Sturmian bounds for LiHe₂H₃⁹⁺ as a piece of the triangular lattice

Nuclei 1–6, of charges 1, 2, 2, 1, 3, 1, are fixed in the xy plane at (0,0), (2,0), (4,0), (5,1), (7,1) and (9,1), with x in units of 0.25 and y in units of 0.25√3. An electron in ℝ³, at distances r₁, …, r₆ from them, has H = −½Δ − 1/r₁ − 2/r₂ − 2/r₃ − 1/r₄ − 3/r₅ − 1/r₆ in atomic units. We enclose its ground energy E.

Bounds are rounded outwards (lower ones down, upper ones up), and the ratios Mv/v up for E's lower bound and down for its upper one. Gaps and percentages of −E come from the printed bounds.

The point group is Cs, and no two sites are equivalent. The table gives the distances Rᵢⱼ, the potential of the other charges Zⱼ, and ⟨H⟩ (rounded up) in each nucleus's own 1s orbital. Distances, overlaps and matrices are shown rounded, but used unrounded.
site | to 1 | to 2 | to 3 | to 4 | to 5 | to 6 | Σ Zⱼ/Rᵢⱼ | 1s energy
1 | 0 | 0.5 | 1 | 1.32 | 1.80 | 2.29 | 8.86 | −6.34
2 | 0.5 | 0 | 0.5 | 0.866 | 1.32 | 1.80 | 9.98 | −10.2
3 | 1 | 0.5 | 0 | 0.5 | 0.866 | 1.32 | 11.2 | −11.2
4 | 1.32 | 0.866 | 0.5 | 0 | 0.5 | 1 | 14.1 | −7.88
5 | 1.80 | 1.32 | 0.866 | 0.5 | 0 | 0.5 | 8.38 | −12.3
6 | 2.29 | 1.80 | 1.32 | 1 | 0.5 | 0 | 10.1 | −6.62
Site 5 gives E ≤ −12.3, and merging all 10 units of charge gives E ≥ −50.

In the inner product of −½Δ + k²/2, k/rᵢ = Σₙ Pᵢₙ/n, where Pᵢₙ projects on the n² Sturmians of shell n about site i (hydrogen orbitals, all with exponent k). So H ≥ −k²/2 exactly when K = Σ ZᵢPᵢₙ/n is at most k (Birman–Schwinger). Past shell N, replacing 1/n by 1/(N+1) raises K and gives a lower bound on E, while replacing it by 0 gives an upper bound. As Σₙ Pᵢₙ = 1, either leaves a finite matrix.

For N = 1, K ≤ 5 + ½Σ ZᵢPᵢ₁, and that sum's nonzero eigenvalues are those of Mᵢⱼ = S(Rᵢⱼ)Zⱼ, with the overlap S(R) = (1+kR)e^(−kR). For a positive v, the top one lies between the least and greatest (Mv)ᵢ/vᵢ (Collatz–Wielandt). At k = 6.6, S(0.5) = 0.159, S(0.866) = 0.022, S(1) = 0.010, S(1.32) = 0.0016 and the rest are under 0.0005. Here are M and a v:
M | 1 | 2 | 3 | 4 | 5 | 6 | v | Mv/v
1 | 1 | 0.317 | 0.021 | 0.002 | <0.001 | <0.001 | 1 | 1.340
2 | 0.159 | 2 | 0.317 | 0.022 | 0.005 | <0.001 | 1 | 2.508
3 | 0.010 | 0.317 | 2 | 0.159 | 0.066 | 0.002 | 1 | 2.621
4 | 0.002 | 0.044 | 0.317 | 1 | 0.476 | 0.010 | 1 | 2.325
5 | <0.001 | 0.003 | 0.044 | 0.159 | 3 | 0.159 | 2 | 3.183
6 | <0.001 | <0.001 | 0.003 | 0.010 | 0.476 | 1 | 1 | 1.966
So K ≤ 5 + 3.183/2 ≤ 6.6, and E ≥ −21.78.
For the upper bound, K ≥ Σ ZᵢPᵢ₁. At k = 3.8, S(0.5) = 0.434, S(0.866) = 0.160, S(1) = 0.107, S(1.32) = 0.040, S(1.80) = 0.0083 and S(2.29) = 0.0016. Here are M and a v:
M | 1 | 2 | 3 | 4 | 5 | 6 | v | Mv/v
1 | 1 | 0.867 | 0.215 | 0.040 | 0.025 | 0.002 | 3 | 4.396
2 | 0.434 | 2 | 0.867 | 0.160 | 0.119 | 0.008 | 8 | 3.840
3 | 0.107 | 0.867 | 2 | 0.434 | 0.479 | 0.040 | 11 | 3.859
4 | 0.040 | 0.319 | 0.867 | 1 | 1.301 | 0.107 | 12 | 3.824
5 | 0.008 | 0.079 | 0.319 | 0.434 | 3 | 0.434 | 16 | 3.802
6 | 0.002 | 0.017 | 0.079 | 0.107 | 1.301 | 1 | 8 | 3.889
So K reaches 3.802 ≥ 3.8, and E ≤ −7.22.

More shells, with k tuned, give these bounds in interval arithmetic. Only functions invariant under Cs are needed, as the ground state is positive.
N | functions | tail 10/(N+1) | lower | upper | gap/(−E) | time
1 | 6 | 5 | −21.5 | −7.2 | 108% | 50 ms
2 | 24 | 10/3 | −15.7 | −9.8 | 44% | 30 ms
3 | 60 | 5/2 | −14.2 | −11.6 | 20% | 30 ms
4 | 120 | 2 | −13.7 | −12.5 | 9.0% | 50 ms
6 | 336 | 10/7 | −13.43 | −13.12 | 2.3% | 0.2 s
8 | 720 | 10/9 | −13.37 | −13.24 | 0.98% | 0.6 s
11 | 1716 | 5/6 | −13.346 | −13.298 | 0.36% | 4.7 s
From N = 6 to 11 the gap falls like N^−3.1. The upper bound passes site 5's −12.3 by N = 4. An uncertified Ritz calculation in 321 Gaussians gives −13.328.

A cut only misprices the weight beyond it. Here, uncertified, are the N = 11 trial state's weights ⟨Pᵢₙ⟩ in percent, the Gaussians' ⟨1/rᵢ⟩ = −∂E/∂Zᵢ, and the same derivative of the N = 2 lower bound.
site | n=1 | 2 | 3 | 4 | 5 | 6 | n>6 | ⟨1/rᵢ⟩ | at N=2
1 | 0.9 | 5.4 | 14.5 | 21.3 | 20.8 | 14.7 | 22.4 | 0.789 | 1.59
2 | 11.1 | 19.4 | 24.1 | 19.3 | 11.7 | 5.2 | 9.2 | 1.31 | 1.68
3 | 32.5 | 28.7 | 21.4 | 9.5 | 3.1 | 1.6 | 3.2 | 1.99 | 1.93
4 | 37.3 | 41.0 | 14.9 | 3.6 | 1.3 | 0.5 | 1.4 | 2.23 | 2.38
5 | 47.7 | 23.7 | 15.5 | 7.7 | 2.8 | 1.1 | 1.5 | 2.39 | 4.43
6 | 6.1 | 23.0 | 30.4 | 18.8 | 10.0 | 5.2 | 6.5 | 1.26 | 2.09
So ⟨−½Δ⟩ ≈ −13.33 + 0.789 + 2×1.31 + 2×1.99 + 2.23 + 3×2.39 + 1.26 ≈ 4.7. Cutting only some sites from 8 shells to 2 drops the lower bound from −13.37 to −13.99 for {2} (4.7% of −E), −13.85 for {1} (3.6%), −13.62 for {5} (1.9%), −13.60 for {3} (1.7%), −13.58 for {6} (1.6%) and −13.42 for {4} (0.38%).

Changing the charge of {6}, at N = 8:
charge | E
0.25 | [−12.495, −12.410]
0.5 | [−12.769, −12.673]
0.75 | [−13.06, −12.95]
1 | [−13.37, −13.24]
1.25 | [−13.70, −13.56]
1.5 | [−14.06, −13.90]
E is concave in it, with slope −⟨1/r₆⟩. So the chords from 1 to 0.25 and 1.5 prove 0.99 ≤ ⟨1/r₆⟩ ≤ 1.64.